A biaxial molecular magnet of spin 5 in a field along its hard axis: bounds from sums of squares

A giant spin has the anisotropy D S_z² + E′(S_x² − S_y²), with D = −1 and E′ = 0.3, so that z is its easy axis and x its hard one. The Zeeman field is (10, 0, 0). On the 11 states of S = 5, with [S_x, S_y] = iS_z,
H = 0.3 S_x² − 0.3 S_y² − S_z² − 10 S_x.
Bound the lowest eigenvalue E.

Bounds are rounded outwards (lower ones down, upper ones up). Gaps and percentages come from the printed numbers, unless stated otherwise.

A coherent state along the unit vector n has ⟨S_x²⟩ = 22.5 n_x² + 2.5, so ⟨H⟩ = 6.75 n_x² − 6.75 n_y² − 22.5 n_z² − 50 n_x − 2.5. At n = (√0.7296, 0, 0.52), E ≤ −46.367. At the unrounded minimum the curvatures of ⟨H⟩/S are 3.153 and 6.300, so harmonic fluctuations would lower its −46.3675 by (√6.300 − √3.153)²/4, to −46.5023 (uncertified). With m the projection on the unrounded best n, the states m = 4 and 3 lie 4.73 and 10.3 above m = 5, and |⟨5|H|3⟩| ≈ 1.17. Mixing m ≥ 3 gives E ≤ −46.5166, m ≥ 1 gives E ≤ −46.6464 and m ≥ −3 gives E ≤ −46.8976.

Berezin–Lieb. H is an integral over coherent-state projectors, which resolve the identity, of a function found by S_x → 6 n_x and S_x² → 6·6.5 n_x² − 3. So E is at least that function's minimum on the sphere. The function is 11.7 n_x² − 11.7 n_y² − 39 n_z² − 60 n_x + 3. Adding 39 (n² − 1) and completing squares, E ≥ 3 − 39 − 30²/50.7 ≥ −53.752.

Real squares. Adding 1 times the Casimir S_x² + S_y² + S_z² = 30 gives H + 30 = 1.3 S_x² + 0.7 S_y² − 10 S_x. Completing each square, E ≥ −30 − 5²/1.3 ≥ −49.231. Equality would need the sharp values S_x ≈ 3.85 and S_y = 0, against ΔS_y ΔS_z ≥ |⟨S_x⟩|/2 ≈ 1.925.

Complex squares are positive too, and bring in the commutators:
A = 1.312 S_x − 4.955, A†A = 1.721344 S_x² − 13.00192 S_x + 24.552025,
B = 0.012 S_z − 0.09 iS_y, B†B = 0.0081 S_y² + 0.000144 S_z² − 0.00108 S_x.
With 1.012 times the Casimir,
H + 30.36 = 1.312 S_x² + 0.712 S_y² + 0.012 S_z² − 10 S_x = A†A/1.312 + B†B/0.012 + r S_y² − 4.955²/1.312,
where r = 0.712 − 0.09²/0.012 ≈ 0.037 > 0. So E ≥ −30.36 − 4.955²/1.312 ≥ −49.074.

Diagonalization gives E ≤ −46.902125, which is about 0.535 below the best coherent state's −46.3675. Gaps are shares of that 0.535. The ground state's unrounded moments give ⟨A†A/1.312⟩ ≈ 1.8, ⟨B†B/0.012⟩ ≈ 0.29 and ⟨r S_y²⟩ ≈ 0.033. The harmonic estimate is too high by 75%. The best sums of squares of polynomials of degree d in the spin give these bounds, beside the (uncertified) moments of their dual solutions. Each row has its own certificate, which isn't printed, so d = 1 can beat the rounded squares above.
d | operators | E ≥ | gap | ⟨S_x²⟩ | ⟨S_y²⟩ | ⟨S_z²⟩ | ⟨S_x⟩ | time
1 | 4 | −49.063565 | 404% | 14.30 | 0.23 | 15.47 | 3.78 | 30 ms
2 | 9 | −46.904776 | 0.50% | 21.60 | 0.90 | 7.50 | 4.56 | 60 ms
3 | 16 | −46.902127 | 0.00037% | 21.62 | 0.90 | 7.47 | 4.56 | 0.2 s
exact | – | −46.902126 | – | 21.62 | 0.90 | 7.47 | 4.56 | –

For other spins, with the linear terms multiplied by S/5, the energy, that scale and each method's gap are below. The row S = 5 uses the figures above, and the others unrounded ones.
S | E ≤ | scale | Berezin–Lieb | real squares | d = 1 | d = 2
5/2 | −12.525 | 0.266 | 1477% | 388% | 342% | ≤0.01%
5 | −46.902 | 0.535 | 1280% | 435% | 404% | 0.50%
10 | −181.430 | 0.459 | 2866% | 1197% | 1153% | 17%
20 | −715.816 | 0.234 | 10976% | 5068% | 4972% | 93%